Three-index conditions on a few orbitals: silirene (C₂H₄Si) with C–H at 1.6 Å, (10e, 10o)

The model geometry is C2v, with these bond lengths in Å: C1–C2 1.34; each Si–C 1.82; C1–H1, C2–H2 1.09; Si–H3, Si–H4 1.49. Angles: H3–Si–C1 122°, H1–C1–Si 155°. Dihedrals: C2–Si–C1–H1 180°, H3–Si–C1–C2 about 104°. From there C1–H1 and C2–H2 are set to 1.6 Å, the pieces moving rigidly. H is the Coulomb Hamiltonian of 10 electrons in the 10 natural orbitals of a ¹A₁ CASSCF/cc-pVDZ solution, with 10 inner orbitals (6 a₁, 2 b₁, 2 b₂) kept full. This finite model is defined by its integrals in double precision, and its lower bounds say nothing about the continuum.

Orbitals (C2v labels; main atomic weights):
1 (a₁): σ(Si–C); C 2p 66%, Si 3p 19%
2 (b₂): mixed; C 2s 38%, C 2p 31%, Si 3p 30%
3 (b₁): mixed; C 2p 94%
4 (a₁): σ(C–H); H1/H2 1s 42%, C 2p 40%
5 (b₂): σ(C–H); H1/H2 1s 53%, C 2p 34%
6 (a₁): σ*(C–H); H1/H2 1s 57%, C 2p 24%
7 (b₂): σ*(C–H); H1/H2 1s 46%, C 2p 32%
8 (a₂): mixed; C 2p 100%
9 (b₂): mixed; Si 3p 49%, C 2p 42%
10 (a₁): σ*(Si–C); Si 3s 34%, C 2p 20%, Si 3p 19%, non-valence 12%

The determinant Φ with occupations |2222200000⟩ lies at −366.7460 hartree. E is H's lowest singlet eigenvalue, in millihartree (mEh) from there, and −E will be called the correlation energy. On which orbitals must T1 and T2′ be imposed to mend the DQG lower bound?

Energy bounds are rounded outwards (lower ones down, upper ones up). The gaps and percentages that follow come from the printed numbers.

⟨H⟩ is linear in the one- and two-electron density matrices (the moments), so its minimum under conditions that every state obeys is a lower bound, here certified in interval arithmetic. The minimizing moments are called the optimum. With annihilators a, occupations n = a†a and their total N, ⟨B†B⟩ ≥ 0 for any linear combination B of monomials aa (D), a†a† (Q) or a†a (G). For aaa (T1) or a†aa (T2), the three-electron terms cancel in ⟨B†B + BB†⟩ ≥ 0. T2′ is ⟨B†B + CC†⟩ ≥ 0, where C is of type a†aa and B adds single annihilators to it. The moments are spin-invariant, and obey the sum rules ⟨X(N − 10)⟩ = ⟨XS_z⟩ = 0 for X = 1 or a†a.

Full CI (5,048 ¹A₁ functions) gives a state Ψ with the leading weights |2222200000⟩ 0.860, |2221111000⟩ 0.030, |2202200200⟩ 0.021, |2222020000⟩ 0.012, |2220220000⟩ 0.0085, |2222002000⟩ 0.0077 and occupations 1.972, 1.961, 1.931, 1.926, 1.913, 0.094, 0.074, 0.073, 0.033, 0.024. Ψ proves E ≤ −154.787 and is numerically exact, so a lower bound's gap to that is its own slack. DQG gives E ≥ −184.5 in 0.5 s, a gap of 29.713 mEh, or 19% of the correlation energy.

Restricted to k orbitals, T1 and T2′ are matrices with one row for each operator, or k(2k² − k + 1) spin-adapted rows. The DQG optimum, with (uncertified) occupations 1.964, 1.945, 1.910, 1.917, 1.900, 0.109, 0.084, 0.090, 0.048, 0.033, violates them by over 10⁻⁵ on 6 of the 45 pairs, 56 of the 120 triples and 183 of the 210 quadruples of orbitals. An eigenvalue is the least value of a condition's mean square over B with coefficients of norm 1. Each line below adds the conditions on one of the most violated sets to DQG, or on all sets of a size at once, as separate matrices.
orbitals | rows | lowest eigenvalue | E ≥ | DQG gap closed
{4,8} | 14 | −0.0071 | −184.5 | 0%
{2,8} | 14 | −0.0040 | −184.4 | 0.3%
{1,4,8} | 48 | −0.0087 | −184.4 | 0.3%
{4,5,8} | 48 | −0.0085 | −184.4 | 0.3%
{2,5,8} | 48 | −0.0082 | −184.3 | 0.7%
{3,4,7,8} | 116 | −0.016 | −183.3 | 4.0%
{2,3,8,9} | 116 | −0.010 | −183.6 | 3.0%
{2,4,5,8} | 116 | −0.0098 | −183.9 | 2.0%
{1,4,5,8} | 116 | −0.0096 | −184.3 | 0.7%
all pairs | 630 | – | −184.3 | 0.7%
all triples | 5760 | – | −183.4 | 3.7%

Now grow the best of those quadruples, 3 [mixed], 4 [σ(C–H)], 7 [σ*(C–H)] and 8 [mixed], by adding each time the orbital that exposes the lowest eigenvalue. The DQG optimum violates T1 on the set. Take B₁ = a₇↑a₃↓a₃↑ and B₂ = a₈↑a₄↓a₃↑ (braces are anticommutators).
rounded mean of | Ψ | DQG
{B₁†, B₁} = n₃↑n₃↓n₇↑ + (1−n₃↑)(1−n₃↓)(1−n₇↑) = 1 − n₃↑ − n₃↓ − n₇↑ + n₃↑n₃↓ + n₃↑n₇↑ + n₃↓n₇↑ | 0.056 | 0.048
{B₂†, B₂} = n₃↑n₄↓n₈↑ + (1−n₃↑)(1−n₄↓)(1−n₈↑) | 0.005 | 0.000
{B₁†, B₂} = [n₃↑ + (1−n₃↑)]a†₃↓a†₇↑a₈↑a₄↓ = a†₃↓a†₇↑a₈↑a₄↓ | 0.009 | 0.017
In the last column B₂ has a mean square of about zero, which by Cauchy–Schwarz leaves no room for such a cross term. For B = B₁ − 2B₂, ⟨B†B + BB†⟩ = 0.048 + 4×0.000 − 4×0.017 = −0.020, against 0.040 in Ψ.
The DQG optimum violates T2′ on the set. Take B₁ = a†₄↓a₃↓a₃↑ and B₂ = a†₇↑a₈↑a₃↑.
rounded mean of | Ψ | DQG
{B₁†, B₁} = n₃↑n₃↓(1−n₄↓) + (1−n₃↑)(1−n₃↓)n₄↓ = n₄↓ + n₃↑n₃↓ − n₃↑n₄↓ − n₃↓n₄↓ | 0.056 | 0.042
{B₂†, B₂} = n₃↑(1−n₇↑)n₈↑ + (1−n₃↑)n₇↑(1−n₈↑) | 0.005 | −0.001
{B₁†, B₂} = [n₃↑ + (1−n₃↑)]a†₃↓a†₇↑a₈↑a₄↓ = a†₃↓a†₇↑a₈↑a₄↓ | 0.009 | 0.017
The last column's −0.001 for B₂ is already impossible, and the cross term makes it worse. For B = B₁ − 2B₂, ⟨B†B + BB†⟩ = 0.042 − 4×0.001 − 4×0.017 = −0.030, against 0.040 in Ψ. With 116 rows on {3,4,7,8} (0.7 s), E ≥ −183.3: 4.0% of the DQG gap is closed.

Adding orbital 1, 2, 5, 6, 9 or 10 would expose an eigenvalue of −0.0044, −0.0082, −0.0064, −0.0043, −0.0032 or −0.0046, so 2 [mixed] is next. The previous optimum violates T1 on the enlarged set. Take B₁ = a₃↑a₂↓a₂↑ and B₂ = a₈↓a₈↑a₃↑.
rounded mean of | Ψ | optimum
{B₁†, B₁} = n₂↑n₂↓n₃↑ + (1−n₂↑)(1−n₂↓)(1−n₃↑) = 1 − n₂↑ − n₂↓ − n₃↑ + n₂↑n₂↓ + n₂↑n₃↑ + n₂↓n₃↑ | 0.940 | 0.944
{B₂†, B₂} = n₃↑n₈↑n₈↓ + (1−n₃↑)(1−n₈↑)(1−n₈↓) | 0.002 | 0.004
{B₁†, B₂} = [n₃↑ + (1−n₃↑)]a†₂↑a†₂↓a₈↓a₈↑ = a†₂↑a†₂↓a₈↓a₈↑ | −0.036 | −0.086
In the last column the cross term's size exceeds the Cauchy–Schwarz limit √(0.944×0.004) = 0.061. For B = B₁ + 8B₂, ⟨B†B + BB†⟩ = 0.944 + 64×0.004 − 16×0.086 = −0.176, against 0.492 in Ψ.
The previous optimum violates T2′ on the enlarged set. Take B₁ = a†₈↓a₄↑a₂↑, B₂ = a†₂↓a₇↑a₃↑ and B₃ = a†₃↓a₇↑a₂↑, with {B₁†, B₂} = 0.
rounded mean of | Ψ | optimum
{B₁†, B₁} = n₂↑n₄↑(1−n₈↓) + (1−n₂↑)(1−n₄↑)n₈↓ = n₈↓ + n₂↑n₄↑ − n₂↑n₈↓ − n₄↑n₈↓ | 0.9159 | 0.9317
{B₂†, B₂} = (1−n₂↓)n₃↑n₇↑ + n₂↓(1−n₃↑)(1−n₇↑) | 0.0295 | 0.0347
{B₃†, B₃} = n₂↑(1−n₃↓)n₇↑ + (1−n₂↑)n₃↓(1−n₇↑) | 0.0152 | 0.0041
{B₁†, B₃} = [n₂↑ + (1−n₂↑)]a†₃↓a†₄↑a₈↓a₇↑ = a†₃↓a†₄↑a₈↓a₇↑ | −0.0355 | −0.0526
{B₂†, B₃} = −[n₇↑ + (1−n₇↑)]a†₃↑a†₃↓a₂↓a₂↑ = −a†₃↑a†₃↓a₂↓a₂↑ | −0.0064 | −0.0123
For B = B₁ + 4B₂ + 11B₃, the last column gives ⟨B†B + BB†⟩ = 0.9317 + 16×0.0347 + 121×0.0041 − 22×0.0526 − 88×0.0123 = −0.2566, against 1.8829 in Ψ. With 230 rows on {2,3,4,7,8} (0.7 s), E ≥ −182.2: 7.7% of the DQG gap is closed.

Adding orbital 1, 5, 6, 9 or 10 would expose an eigenvalue of −0.0087, −0.0093, −0.012, −0.0090 or −0.0053, so 6 [σ*(C–H)] is next. The previous optimum violates T1 on the enlarged set. Take B₁ = a₇↑a₆↑a₃↑, B₂ = a₈↑a₆↑a₄↑ and B₃ = a₈↑a₇↑a₂↑.
rounded mean of | Ψ | optimum
{B₁†, B₁} = n₃↑n₆↑n₇↑ + (1−n₃↑)(1−n₆↑)(1−n₇↑) = 1 − n₃↑ − n₆↑ − n₇↑ + n₃↑n₆↑ + n₃↑n₇↑ + n₆↑n₇↑ | 0.0308 | 0.0396
{B₂†, B₂} = n₄↑n₆↑n₈↑ + (1−n₄↑)(1−n₆↑)(1−n₈↑) | 0.0155 | 0.0115
{B₃†, B₃} = n₂↑n₇↑n₈↑ + (1−n₂↑)(1−n₇↑)(1−n₈↑) | 0.0147 | 0.0061
{B₁†, B₂} = [n₆↑ + (1−n₆↑)]a†₃↑a†₇↑a₈↑a₄↑ = a†₃↑a†₇↑a₈↑a₄↑ | 0.0115 | 0.0165
{B₁†, B₃} = −[n₇↑ + (1−n₇↑)]a†₃↑a†₆↑a₈↑a₂↑ = −a†₃↑a†₆↑a₈↑a₂↑ | 0.0097 | 0.0153
{B₂†, B₃} = [n₈↑ + (1−n₈↑)]a†₄↑a†₆↑a₇↑a₂↑ = a†₄↑a†₆↑a₇↑a₂↑ | 0.0041 | 0.0030
For B = B₁ − B₂ − 2B₃, the last column gives ⟨B†B + BB†⟩ = 0.0396 + 0.0115 + 4×0.0061 − 2×0.0165 − 4×0.0153 + 4×0.0030 = −0.0067, against 0.0597 in Ψ.
The previous optimum violates T2′ on the enlarged set. Take B₁ = a†₂↓a₈↑a₇↑, B₂ = a†₆↓a₈↑a₄↑, B₃ = a†₇↓a₆↑a₃↑ and B₄ = a†₆↓a₇↑a₃↑, with {B₁†, B₃} = {B₂†, B₃} = 0.
rounded mean of | Ψ | optimum
{B₁†, B₁} = (1−n₂↓)n₇↑n₈↑ + n₂↓(1−n₇↑)(1−n₈↑) = n₂↓ − n₂↓n₇↑ − n₂↓n₈↑ + n₇↑n₈↑ | 0.9157 | 0.9233
{B₂†, B₂} = n₄↑(1−n₆↓)n₈↑ + (1−n₄↑)n₆↓(1−n₈↑) | 0.0469 | 0.0444
{B₃†, B₃} = n₃↑n₆↑(1−n₇↓) + (1−n₃↑)(1−n₆↑)n₇↓ | 0.0286 | 0.0238
{B₄†, B₄} = n₃↑(1−n₆↓)n₇↑ + (1−n₃↑)n₆↓(1−n₇↑) | 0.0203 | 0.0188
{B₁†, B₂} = −[n₈↑ + (1−n₈↑)]a†₆↓a†₇↑a₄↑a₂↓ = −a†₆↓a†₇↑a₄↑a₂↓ | −0.0159 | −0.0243
{B₁†, B₄} = [n₇↑ + (1−n₇↑)]a†₆↓a†₈↑a₃↑a₂↓ = a†₆↓a†₈↑a₃↑a₂↓ | −0.0416 | −0.0701
{B₂†, B₄} = [(1−n₆↓) + n₆↓]a†₄↑a†₈↑a₇↑a₃↑ = a†₄↑a†₈↑a₇↑a₃↑ | 0.0115 | 0.0165
{B₃†, B₄} = −[n₃↑ + (1−n₃↑)]a†₆↑a†₆↓a₇↓a₇↑ = −a†₆↑a†₆↓a₇↓a₇↑ | −0.0173 | −0.0173
For B = B₁ − 3B₂ + 7B₃ + 10B₄, the last column gives ⟨B†B + BB†⟩ = 0.9233 + 9×0.0444 + 49×0.0238 + 100×0.0188 + 6×0.0243 − 20×0.0701 − 60×0.0165 − 140×0.0173 = −0.2991, against 0.9206 in Ψ. With 402 rows on {2,3,4,6,7,8} (0.9 s), E ≥ −180.8: 12% of the DQG gap is closed.

Adding orbital 1, 5, 9 or 10 would expose an eigenvalue of −0.011, −0.020, −0.0085 or −0.0082, so 5 [σ(C–H)] is next. With 644 rows on {2,3,4,5,6,7,8} (1.3 s), E ≥ −175.0: 32% of the DQG gap is closed.

Adding orbital 1, 9 or 10 would expose an eigenvalue of −0.011, −0.0098 or −0.0087, so 1 [σ(Si–C)] is next. With 968 rows on {1,2,3,4,5,6,7,8} (2.3 s), E ≥ −171.84: 43% of the DQG gap is closed.

Adding orbital 9 or 10 would expose an eigenvalue of −0.015 or −0.013, so 9 [mixed] is next. With 1,386 rows on {1,2,3,4,5,6,7,8,9} (6.3 s), E ≥ −165.95: 62% of the DQG gap is closed.

Orbital 10 [σ*(Si–C)] comes last. With 1,910 rows on {1,2,3,4,5,6,7,8,9,10} (14 s), E ≥ −156.113: 96% of the DQG gap is closed, and 1.326 mEh (0.86% of the correlation energy) is left.

Leaving one orbital out loses part of the full gain, from DQG to T1 and T2′ on all orbitals:
orbital | occupation in Ψ | E ≥ | share of the full gain lost
1 [σ(Si–C)] | 1.972 | −167.28 | 39%
2 [mixed] | 1.961 | −172.87 | 59%
3 [mixed] | 1.931 | −167.28 | 39%
4 [σ(C–H)] | 1.926 | −168.89 | 45%
5 [σ(C–H)] | 1.913 | −169.29 | 46%
6 [σ*(C–H)] | 0.094 | −170.49 | 51%
7 [σ*(C–H)] | 0.074 | −170.33 | 50%
8 [mixed] | 0.073 | −167.19 | 39%
9 [mixed] | 0.033 | −167.48 | 40%
10 [σ*(Si–C)] | 0.024 | −165.95 | 35%

So 9 of the 10 orbitals, with 73% of the rows, bring 65% of what all 10 gain.